2 + 6 unequal charges on the sphere S² with the Coulomb repulsion 1/r

8 classical particles lie on the unit sphere in ℝ³: 2 of kind A with charge q = 1 and 6 of kind B with charge q = 3. A pair at chord distance r has the energy qq′ times 1/r. Enclose the lowest total energy E₀.

Bounds are rounded outwards (lower ones down, upper ones up). Unless stated otherwise, gaps come from the printed bounds.

With t = x·y = 1 − r²/2, two unit charges have f(t) = 1/(2 − 2t)^(1/2). The zonal polynomials of S² are P₁ = t, P₂ = (3t² − 1)/2, P₃ = (5t³ − 3t)/2, P₄ = (35t⁴ − 30t² + 3)/8, … By the addition theorem, Σ_ij z_i z_j P_k(t_ij) ≥ 0 for any weights z.

First take z = q. Then any h = Σ c_k P_k ≤ f with c₁, c₂, … ≥ 0 gives E₀ ≥ [400c₀ − 56h(1)]/2, as Σq = 20 and Σq² = 56. That is the Delsarte–Yudin problem for M = 50/7 ≈ 7.143 equal particles. If their low multipoles vanished, a particle's partners would have Σ t^j = M⟨t^j⟩ − 1, with the uniform average ⟨t^j⟩, that is −1, 1.381, −1, 0.4286, … The best h of degree m touches f at the nodes t of their Gauss or Radau rule, with weights w, and proves 28 Σ w f. The table uses the unrounded t and w.
m | t (w) | f(t) | lower bound
1 | −0.163 (6.14) | 0.6557 | 112.78
2 | −1 (1.35), 2/27 (4.79) | 0.5000, 0.7348 | 117.48
3 | −0.790 (2.06), 0.153 (4.08) | 0.5285, 0.7685 | 118.348

A single h touches f at the same t for all pairs, whatever their charges. Instead give pairs of the kinds a and b their own h_ab = c_ab + Σ G_k[a, b] P_k ≤ f. If the matrices G_k are positive semidefinite, each multipole term T_k = ½ Σ_ij q_i q_j G_k[a_i, a_j] P_k(t_ij) is nonnegative, and E is a constant plus Σ_pairs qq′(f − h_ab) + Σ T_k. A certificate of degree 3, checked in interval arithmetic, is
h_AA = 0.8235 + 0.584 P₁ + 0.352 P₂ + 0.196 P₃
h_AB = 0.8137 + 0.49 P₁ + 0.236 P₂ + 0.081 P₃
h_BB = 0.7861 + 0.412 P₁ + 0.159 P₂ + 0.034 P₃
The G_k pass an exact positivity test, with determinants 0.00051, 0.00027, 0.00010. The constant is qq′c_ab for each pair, less ½q² Σ_k G_k[a, a] for each particle:
E₀ ≥ 1 × 0.8235 + 36 × 0.8137 + 135 × 0.7861 − 1 × 1.132 − 27 × 0.605 = 118.7732.

Semidefinite programs give the best certificates. The middle columns are the dual optimum's nearest shell with at least 0.05 partners, as t (partners), and are uncertified.
degree | A around A | A around B | B around B | lower bound | seconds
1 | 0.041 (1) | −0.068 (2) | −0.189 (5) | 112.88 | 0.07
2 | 0.385 (1) | 0.225 (1.49) | 0.026 (3.97) | 117.70 | 0.08
3 | 0.619 (0.85) | 0.381 (1.08) | 0.078 (3.59) | 118.802 | 0.1
4 | 0.619 (0.85) | 0.381 (1.08) | 0.078 (3.59) | 118.802 | 0.1
7 | 0.618 (0.37) | 0.387 (1.16) | 0.084 (3.46) | 118.829 | 0.2
14 | 0.619 (0.37) | 0.387 (1.16) | 0.084 (3.46) | 118.829 | 0.4

The best of 800 numerical descents (point group C2v) has its nearest pairs in these ranges (up to four in a row).
pairs | t (partners) | energy of all such pairs
A around A | 0.52 (1) | 1.0192
A around B | 0.43 to 0.42 (1), −0.56 (0.33), −0.66 (0.67) | 26.7242
B around B | 0.19 to 0.16 (1), 0.06 (1.33), −0.04 (1.33), −0.52 (0.33) | 91.1894
So 118.829 ≤ E₀ ≤ 118.933. Relative to the correlation energy (the 53.07 saved over random positions), the gap is 1.1% with a single h of degree 3, and with matrices 11% at degree 1, 2.3% at 2, 0.25% at 3, 0.25% at 4, 0.20% at 7 and 0.20% at 14.

From unrounded values, the last gap comes from f − h on BB pairs (35%), T₂ (18%), f − h on AB pairs (14%), f − h on AA pairs (11%) and other terms, each no larger (22% in all). In the degree-14 certificate, the top eigenvectors of G₁, G₂, …, times the charges, weight a B 2.51, 2.04, 1.23 times as much as an A, against the charge ratio 3.